Three protons and three neutrons in the 0d5/2 shell with an attraction in J = 4 pairs alone: bounds on the lowest I = 7, T = 0 level

Three protons and three neutrons occupy one j = 5/2 orbit, a finite basis of 12 states. In MeV,
H = −n₄,
where n_J counts the pairs of angular momentum J = 0, …, 5 (isospin 1 for even J, 0 for odd). The lowest level thus has as many J = 4 pairs as its quantum numbers permit. Bound E, the lowest of the two levels with total spin I = 7 and isospin T = 0.

Bounds are rounded outwards (lower ones down, upper ones up). Gaps and percentages come from the printed numbers.

⟨H⟩ depends only on the mean n_J ≥ 0, so minimizing it under any conditions that every state obeys bounds E from below. There are 6·5/2 = 15 pairs, so E ≥ 15·(−1) = −15. Written as a sum over pairs, T² fixes Y = n₀ + n₂ + n₄ at T(T + 1)/2 + 3·6·4/8 = 9. Likewise I² fixes X = 2 n₁ + 6 n₂ + 12 n₃ + 20 n₄ + 30 n₅ at I(I + 1) + 6·4·j(j + 1) = 56 + 210 = 266. These sum rules give −9.00, at n₃ = 47/9, n₄ = 9 and n₅ = 7/9.

The square of the rank-k multipole operator (k = 2, …, 5) can't be negative. Recoupled into pairs, it is G_k = 6 + 2 Σ R_k(J) n_J ≥ 0, with R_k(J) = −6(−1)^J{5/2 5/2 J; 5/2 5/2 k} (a 6j symbol). The isovector one (k ≥ 1) is G′_k = 18 + 2 (Σ_(J even) − 3 Σ_(J odd)) R_k(J) n_J ≥ 0. The SO(5) quasi-spin Casimir gives n₀ = [(6 − v)(12 − v)/4 + t(t + 1)]/6 at seniority v and reduced isospin t. State counting allows (v, t) = (4, 1) and (6, 0), with n₀ = 1 and 0, so n₀ ≤ 1.

Of these 10 inequalities the minimum violates two. Each step imposes the violated one that raises the bound most. Bounds come from the unrounded minima.
1. G₂ = 6 + (70 n₀ + 46 n₁ + 7 n₂ − 29 n₃ − 35 n₄ + 25 n₅)/35 is −6.77 there. Imposing G₂ ≥ 0 gains nothing, but moves the minimum to n₁ = 79/35, n₃ = 77/45, n₄ = 9 and n₅ = 128/63.
2. G₃ = 6 − (210 n₀ + 66 n₁ − 87 n₂ − 79 n₃ + 95 n₄ − 25 n₅)/105 is −1.79 there. Imposing G₃ ≥ 0 gives E ≥ −8.33, at n₁ = 43/25, n₂ = 47/70, n₃ ≈ 2.02, n₄ = 583/70 and n₅ = 203/90.
Now all 10 hold. The linear program's multipliers give a certificate, in which no term after the first is negative in this sector. Using Σ n_J = 15,
H = −583/70 + (9/14) n₀ + (5/24) G₂ + (3/8) G₃ − (2/7) (Y − 9) − (1/140) (X − 266) ≥ −583/70.
Leaving out one group at a time, the linear program falls to −9.00 without the even-rank G_k and to −9.00 without the odd-rank G_k, and can spare seniority or the G′_k.

Trial states in this sector bound E from above. One of greatest G₂, with n_J ≈ 1.00, 0.69, 2.21, 1.32, 5.79, 3.99, gives E ≤ −5.78. The best I = 7, T = 0 vector in 5 determinants (8 ms), with n_J ≈ 0, 1.23, 1.93, 1.81, 7.07, 2.96, gives E ≤ −7.0714. The best vector's excess of 1.2586 MeV over −8.33 comes from the certificate's terms (multiplier times value in the unrounded state), led by (3/8)·2.50 for G₃ (74%) and (5/24)·1.54 for G₂ (25%). The other 1% is rounding.

For O of the form a†a†a† (T1) or a†a†a (T2), the three-body terms of O†O + OO† ≥ 0 cancel, which leaves 25 matrix conditions on the n_J, of size ≤ 6. Step 2 violates 13, above all T2 at rank 1/2 and isospin 1/2. That one implies −124 n₀ − 15 n₁ + 195 n₂ + 95 n₃ − 94 n₄ + 53 n₅ ≥ 0, where step 2 has −366, and this cut alone gives −7.33. With all 25, a minimum (uncertified) has n_J ≈ 0.00, 1.23, 1.93, 1.81, 7.07, 2.96.
conditions | E ≥ | gap | time
sum rules | −9.00 | 115% | <1 ms
linear program | −8.33 | 75% | <1 ms
+ T1 | −7.0715 | 0.0060% | 10 ms
+ T2 | −7.0715 | 0.0060% | 30 ms
Gaps to the upper bound are shares of the 1.6714 MeV of binding below −5.4000, the mean energy of all T = 0 states. So −7.0715 ≤ E ≤ −7.0714 MeV, with the lower bound from the T1 row, whose own certificate isn't printed.

For 6 nucleons and I = 7, each isospin has its own value of Y, and so its own two lower bounds and upper bound:
T | levels | linear program | + T1, T2 | E ≤
0 | 2 | −8.33 | −7.08 | −7.07
1 | 1 | −8.19 | −7.04 | −6.92
This proves that T = 0 lies lowest, by at least 0.03 MeV.